Bounds on ⟨1/r₁₂⟩ and ⟨1/r₂⟩ in the lowest P° state of charges −2, −1, +4 with masses 4, 1, ∞

Particles 1, 2 and 3 have charges −2, −1, +4 and masses 4, 1, ∞, and move in continuous space. With ħ = 1,
H = p₁²/8 + p₂²/2 − 8/r₁ − 4/r₂ + 2/r₁₂,
where r₁ and r₂ are measured from particle 3.
The P° sector has L = 1 and odd parity. Enclose ⟨1/r₁₂⟩ and ⟨1/r₂⟩ in the lowest P° state of the exact problem.

Bounds and intervals are rounded outwards (lower ends down, upper ends up). Percentages come from the printed bounds.

Let E(h) be the sector's lowest level for H + hO. The exact state of H is a trial function for it, so E(h) ≤ E(0) + h⟨O⟩, and for h > 0
(E(h) − E(0))/h ≤ ⟨O⟩ ≤ (E(0) − E(−h))/h.
Both sides need lower bounds on E(±h), but only an upper bound on E(0), which Rayleigh–Ritz gives. The lower bounds are Temple's E ≥ ⟨H⟩ − σ²/(ρ − ⟨H⟩), with σ² the variance of Lehmann's optimal function. The number ρ bounds the second level of H ± hO from below. It comes from a comparison atom with a fixed centre, by Bazley's projection, which replaces 1/r₁₂ by the inverse of the matrix of r₁₂ on a few hydrogenic states. If each energy is enclosed to within δ, then for small h the interval's width is about |E″|h + 2δ/h, and the two errors balance at h = √(2δ/|E″|).

O = 1/r₁₂ in the P° state. The functions are
ψ = [w₂P(Ω) + w₁P(Ω − 2)] exp(−32r₁ − 1.7r₂) + [w₂P(Ω − 1) + w₁P(Ω − 2)] exp(−32r₁ − 4.6r₂) + [w₂P(Ω − 2) + w₁P(Ω − 3)] exp(−32r₁ − 12r₂),
where wⱼ = xⱼ + iyⱼ, and each P(n) is any polynomial of degree n in r₁, r₂, r₁₂ (absent for n < 0).
h | ⟨O⟩ at Ω = 2 (17 terms, 0.1 s) | ⟨O⟩ at Ω = 3 (43 terms, 0.3 s) | ⟨O⟩ at Ω = 5 (161 terms, 9 s)
0.2 | [0.41, 0.56] | [0.470, 0.528] | [0.474, 0.526]
0.06 | [0.34, 0.63] | [0.482, 0.517] | [0.492, 0.508]
0.02 | [0.09, 0.88] | [0.469, 0.530] | [0.4973, 0.5027]
0.006 | [−0.9, 1.8] | [0.40, 0.60] | [0.4987, 0.5013]
0.002 | [−3.5, 4.4] | [0.22, 0.78] | [0.4982, 0.5019]
0.0006 | [−13, 14] | [−0.5, 1.5] | [0.494, 0.506]
At h = −0.006, H + hO = 0.125p₁² + 0.5p₂² − 8/r₁ − 4/r₂ + 1.994/r₁₂. Without the repulsion its second level is 1s3p at −128.8889, and projecting on 8 states gives −128.2270, so ρ = −128.227. The last column's entry at h = 0.006 comes from E(−0.006) ≥ −128.5030270, E(0) ≤ −128.5000192 and E(0.006) ≥ −128.4970268, and the others likewise from bounds that aren't shown. The Ritz functions themselves give ⟨O⟩ = 0.5119, 0.5012 and 0.5000, uncertified. Second differences of Ritz values give |E″| ≈ 0.25, so the balance predicts h ≈ 0.066 at Ω = 3 (δ = 5.5e-4) and h ≈ 0.0050 at Ω = 5 (δ = 3.1e-6), and is quoted only where it fits the table.

O = 1/r₂ in the P° state.
h | ⟨O⟩ at Ω = 2 (17 terms, 0.1 s) | ⟨O⟩ at Ω = 3 (43 terms, 0.5 s) | ⟨O⟩ at Ω = 5 (161 terms, 10 s)
0.2 | [0.41, 0.56] | [0.470, 0.528] | [0.475, 0.526]
0.06 | [0.34, 0.63] | [0.482, 0.517] | [0.492, 0.508]
0.02 | [0.09, 0.89] | [0.469, 0.530] | [0.4973, 0.5027]
0.006 | [−0.9, 1.8] | [0.40, 0.60] | [0.4987, 0.5013]
0.002 | [−3.5, 4.4] | [0.22, 0.78] | [0.4982, 0.5019]
0.0006 | [−13, 14] | [−0.5, 1.5] | [0.494, 0.506]
At h = −0.006, H + hO = 0.125p₁² + 0.5p₂² − 8/r₁ − 4.006/r₂ + 2/r₁₂. Without the repulsion its second level is 1s3p at −128.8916, and projecting on 8 states gives −128.2270, so ρ = −128.227. The last column's entry at h = 0.006 comes from E(−0.006) ≥ −128.50302705, E(0) ≤ −128.50001925 and E(0.006) ≥ −128.49702662, and the others likewise from bounds that aren't shown. The Ritz functions themselves give ⟨O⟩ = 0.5119, 0.5012 and 0.5000, uncertified. Second differences of Ritz values give |E″| ≈ 0.25, so the balance predicts h ≈ 0.066 at Ω = 3 (δ = 5.5e-4) and h ≈ 0.0050 at Ω = 5 (δ = 3.1e-6), and is quoted only where it fits the table.

What follows, from the best two ends in each table.
0.4987 ≤ ⟨1/r₁₂⟩ ≤ 0.5013, a width of 0.52% of its midpoint. By Jensen's inequality ⟨r₁₂⟩ ≥ 1.99.
0.4987 ≤ ⟨1/r₂⟩ ≤ 0.5013, a width of 0.52% of its midpoint. By Jensen's inequality ⟨r₂⟩ ≥ 1.99.